Rydberg blockade on a king's graph with vacancies (12 atoms), at detuning Δ = 1.5

12 atoms sit on a square grid of spacing 1 (dots are empty):
  1  2  3  4  5
  6  7  8  .  .
  .  9 10 11 12
A radius of 1.6 blockades 23 pairs: 1–2, 1–6, 1–7, 2–3, 2–6, 2–7, 2–8, 3–4, 3–7, 3–8, 4–5, 4–8, 6–7, 6–9, 7–8, 7–9, 7–10, 8–9, 8–10, 8–11, 9–10, 10–11, 11–12. No such pair may be doubly excited. In units of half the Rabi frequency, H = −Σ σˣᵢ − Δk on the allowed configurations, where k counts excited atoms and Δ = 1.5. Bound the lowest energy E₀.

Bounds, including those on Hψ/ψ, ⟨k⟩ and the cliques' levels, are rounded outwards (lower ones down, upper ones up). Widths come from the printed bounds.

Keeping the blockade only inside the cliques {1,2,6,7}, {3,4,8}, {5}, {9,10}, {11,12} enlarges the space, which can only lower the energy. Each clique is then a superatom whose drive grows as √size, with lowest level −(1.5 + √(2.25 + 4×4))/2 > −2.887, −(1.5 + √(2.25 + 4×3))/2 > −2.638, −(1.5 + √(2.25 + 4×2))/2 > −2.351 and −(1.5 + √(2.25 + 4×1))/2 = −2, so E₀ ≥ −2.887 − 2.638 − 2×2.351 − 2 = −12.227.

Off-diagonal elements are ≤ 0, so E₀ ≥ min Hψ/ψ for any ψ > 0 (Barta). The N(k) configurations with k excitations leave at most F(k) atoms free to be excited. Take ψ = 0.95ᵏ. Then Hψ/ψ (last column) is lowest for an excited set that leaves the most free:
k | N | such a set | its free atoms | F | −k/0.95 − 1.5k − 0.95F ≥
0 | 1 | {} | {1…12} | 12 | −11.4
1 | 12 | {5} | {1,2,3,6…12} | 10 | −12.06
2 | 43 | {5,12} | {1,2,3,6…10} | 8 | −12.71
3 | 60 | {1,3,5} | {9,10,11,12} | 4 | −11.46
4 | 30 | {1,3,5,9} | {11,12} | 2 | −12.12
5 | 4 | {1,3,5,9,11} | {} | 0 | −12.77
So this ψ gives E₀ ≥ −12.77. From above, ψ = 1.4ᵏ weights the rows by N×1.96ᵏ ≈ 1, 23.5, 165, 452, 443, 116. The unrounded weights give ⟨k⟩ ≥ 3.382, so E₀ ≤ −(1.5 + 2/1.4)⟨k⟩ ≤ −9.90.

Now let ψ be any function of k. Barta gives E₀ ≥ −12.07 if every ratio r(k) = ψ(k+1)/ψ(k) has F(k)r(k) ≤ 12.07 − 1.5k − k/r(k−1). Rounding each down:
  r(0) = 12.07/12 → 1.005
  r(1) = (12.07 − 1.5 − 1/1.005)/10 → 0.957
  r(2) = (12.07 − 3 − 2/0.957)/8 → 0.872
  r(3) = (12.07 − 4.5 − 3/0.872)/4 → 1.032
  r(4) = (12.07 − 6 − 4/1.032)/2 → 1.097
and finally 12.07 − 7.5 − 5/1.097 ≈ 0.012 ≥ 0. This is a tridiagonal eigenproblem with squared off-diagonals (k+1)F(k) = 12, 20, 24, 16, 10. Rayleigh's upper bound replaces F(k) by its mean (k+1)N(k+1)/N(k), giving 12, 2²×43/12 ≈ 14.3, 3²×60/43 ≈ 12.6, 4²×30/60 ≈ 8.00, 5²×4/30 ≈ 3.33.

Or each excited atom brings its own factor:
atoms | neighbours | factor | true occupation ≈
5 | 5: {4} | 1.57 | 0.78
12 | 12: {11} | 1.18 | 0.64
1 | 1: {2,6,7} | 1.09 | 0.60
4 | 4: {3,5,8} | 0.57 | 0.01
11 | 11: {8,10,12} | 1.16 | 0.12
3 | 3: {2,4,7,8} | 1.5 | 0.73
6 | 6: {1,2,7,9} | 1.09 | 0.13
9 | 9: {6,7,8,10} | 1.13 | 0.34
10 | 10: {7,8,9,11} | 1.11 | 0.36
2 | 2: {1,3,6,7,8} | 0.51 | 0.01
7 | 7: {1,2,3,6,8,9,10} | 0.23 | 0.001
8 | 8: {2,3,4,7,9,10,11} | 0.33 | 0.01
Of the 150 configurations, none is worse than the first of these three:
  {12} excited, {1…10} free: −1.5 − 1/1.18 − 2×1.09 − 0.51 − 1.5 − 0.57 − 1.57 − 0.23 − 0.33 − 1.13 − 1.11 ≥ −11.478
  {5,12} excited, {1,2,3,6…10} free: −3 − 1/1.57 − 1/1.18 − 2×1.09 − 0.51 − 1.5 − 0.23 − 0.33 − 1.13 − 1.11 ≥ −11.475
  none excited, all free: −2×1.09 − 0.51 − 1.5 − 0.57 − 1.57 − 0.23 − 0.33 − 1.13 − 1.11 − 1.16 − 1.18 ≥ −11.470
So E₀ ≥ −11.478, against −12.77 with one factor.

Barta's and Rayleigh's bounds, each optimized separately, with parameters counted after symmetry and widths relative to the 3.2057 that driving provably gains below −7.5:
  ψ(k), from the two tridiagonal eigenvalues (5 parameters): [−12.0667, −9.9980], 65%
  a factor per excited atom (12 parameters): [−11.4676, −10.6630], 25%
  × a function of k (16 parameters): [−11.2324, −10.6676], 18%
  × a factor per free atom (25 parameters, 0.1 s): [−10.8369, −10.7010], 4.2%
  × pair factors at distance 2 in the blockade graph (42 parameters, 0.1 s): [−10.7823, −10.7026], 2.5%
  eigenvector (all 150 configurations): [−10.7058, −10.7057]

Eigenvectors also give E₀ ≥ −9.804 at Δ = 1.25 and −11.6616 at 1.75. By concavity in Δ, the ground state's ⟨k⟩ lies between 4(10.7057 − 9.804) = 3.6068 and 4(11.6616 − 10.7057) = 3.8236.